Weighted Anderson clusters for the spin-(½, ½, 3/2) Heisenberg double sawtooth chain

Each cell n ∈ ℤ has spins aₙ, bₙ and cₙ of lengths ½, ½ and 3/2 (ħ = 1), and

H = Σₙ [aₙ·bₙ + aₙ·cₙ + bₙ·aₙ₊₁ + cₙ·aₙ₊₁ + 0.25 aₙ·aₙ₊₁].

Bound the ground-state energy per cell, e, by sharing each coupling among its copies in a finite cluster, equally and then optimally.

Gaps come from the printed, rounded bounds.

If the translates of K add up to H, then e is at least K's lowest level. All bounds are verified and rounded outwards. On the consecutive sites a₁, b₁, c₁, a₂ (written a₁…a₂), equal shares give

K = a₁·b₁ + a₁·c₁ + b₁·a₂ + c₁·a₂ + (1/4) a₁·a₂.

For total spin 1, with a₁ + b₁ and a₁ + b₁ + c₁ of lengths (1, ½), (0, 3/2) or (1, 3/2), the matrix is [[−11/16, −√3/8, √5/8], [−√3/8, −2, −5√15/16], [√5/8, −5√15/16, −11/8]]. The sectors of K begin at −1.9375 for total spin 0 (1 multiplet), −2.9375 for 1 (3), −0.9375 for 2 (3) and 2.0625 for 3 (1). So e ≥ −2.9375.

On c₁…a₃, equal shares give

K = a₂·b₂ + a₂·c₂ + b₂·a₃ + (1/2) (c₁·a₂ + c₂·a₃) + (1/4) a₂·a₃.

The sectors of K begin at −2.143 for total spin ½ (6 multiplets), −2.390 for 3/2 (8), −2.700 for 5/2 (7), −1.278 for 7/2 (4) and 2.0625 for 9/2 (1). So e ≥ −2.700.

The lowest multiplet has ⟨c₁·a₂⟩ = −0.75 and ⟨c₂·a₃⟩ = −0.94. To first order, moving part of a positive coupling to a copy with a higher mean raises the level. Optimizing and rounding gives

K = a₂·b₂ + a₂·c₂ + b₂·a₃ + 0.6 c₁·a₂ + 0.4 c₂·a₃ + 0.25 a₂·a₃.

The sectors of K begin at −2.017 for total spin ½, −2.326 for 3/2, −2.688 for 5/2, −1.421 for 7/2 and 2.0625 for 9/2. So e ≥ −2.688. This cluster's −2.687 in the table below uses the shares before rounding.

Matrix-product states of bond dimension χ give e ≤ −2.365 (χ = 2) and −2.4231 (χ = 4 to 48). For 10 of the 18 clusters tried, picked by their results, the table has the lower bound with equal shares, that level's total spin, and the bound with optimized shares. A gap is the distance to −2.4231 as a fraction of |e| ≈ 2.4231.

cluster | spins | states | equal shares | total spin | gap | optimized | gap | time
a₁…a₂ | 4 | 32 | −2.9375 | 1 | 21% | −2.9375 | 21% | 0.02 s
c₁…a₃ | 5 | 128 | −2.700 | 5/2 | 11% | −2.687 | 11% | 0.01 s
a₁…c₂ | 6 | 256 | −2.582 | 3 | 6.6% | −2.441 | 0.74% | 0.04 s
a₁…a₃ | 7 | 512 | −2.656 | 5/2 | 9.6% | −2.440 | 0.70% | 0.1 s
b₁…c₃ | 8 | 2048 | −2.438 | 5 | 0.61% | −2.436 | 0.53% | 0.1 s
a₁…c₃ | 9 | 4096 | −2.522 | 9/2 | 4.1% | −2.4298 | 0.28% | 0.4 s
b₁…a₄ | 9 | 4096 | −2.522 | 9/2 | 4.1% | −2.4298 | 0.28% | 0.4 s
c₁…b₄ | 9 | 4096 | −2.544 | 9/2 | 5.0% | −2.438 | 0.61% | 0.5 s
a₁…a₄ | 10 | 8192 | −2.577 | 4 | 6.4% | −2.4262 | 0.13% | 1 s
a₁…b₄ | 11 | 16384 | −2.558 | 9/2 | 5.6% | −2.4262 | 0.13% | 4 s

So −2.4262 ≤ e ≤ −2.4231. The lower bound comes from the row a₁…a₄, by a separate certificate that is not printed. The cluster c₁…b₄, which cuts a₁·c₁, b₁·a₂, a₁·a₂ on the left and a₄·c₄, b₄·a₅, a₄·a₅ on the right, leaves an optimized gap of 0.0149, which is 2.2 times the 0.0067 of a₁…c₃, which cuts b₀·a₁, c₀·a₁, a₀·a₁ on the left and b₃·a₄, c₃·a₄, a₃·a₄ on the right.

On a₁…b₄, the rounded shares below, listed from left to right, prove e ≥ −2.437. This cluster's −2.4262 in the table above uses the shares before rounding. At the optimum, some state of the lowest level gives all copies of a term one mean. The means are uncertified.

term | copies' means at equal shares | new shares | common mean at the optimum | trial state
aₙ·bₙ | −0.32, −0.27, −0.28, −0.31 | 0.04, 0.48, 0.48, 0 | −0.310 | −0.309
aₙ·cₙ | −1.17, −0.92, −0.93 | 0.04, 0.48, 0.48 | −0.929 | −0.928
bₙ·aₙ₊₁ | −0.32, −0.32, −0.36 | 0.48, 0.48, 0.04 | −0.310 | −0.309
cₙ·aₙ₊₁ | −0.93, −0.93, −1.06 | 0.48, 0.48, 0.04 | −0.929 | −0.928
aₙ·aₙ₊₁ | 0.22, 0.19, 0.21 | 0.21, −0.17, 0.21 | 0.208 | 0.202

Periodic rings have the uncertified energies per cell −2.4244 for 3 cells (inside [−2.4262, −2.4231]) and −2.4233 for 4 (inside).

With coupling J on aₙ·aₙ₊₁, the cluster c₁…a₃ has these rounded best shares. The upper bounds use χ ≤ 16.

J | equal-share bound | shares of cₙ·aₙ₊₁ | e ≥ | e ≤
0.125 | −2.729 | 0.65, 0.35 | −2.714 | −2.448
0.375 | −2.672 | 0.625, 0.375 | −2.661 | −2.398
0.5 | −2.644 | 0.6, 0.4 | −2.635 | −2.373
0.75 | −2.588 | 0.6, 0.4 | −2.584 | −2.324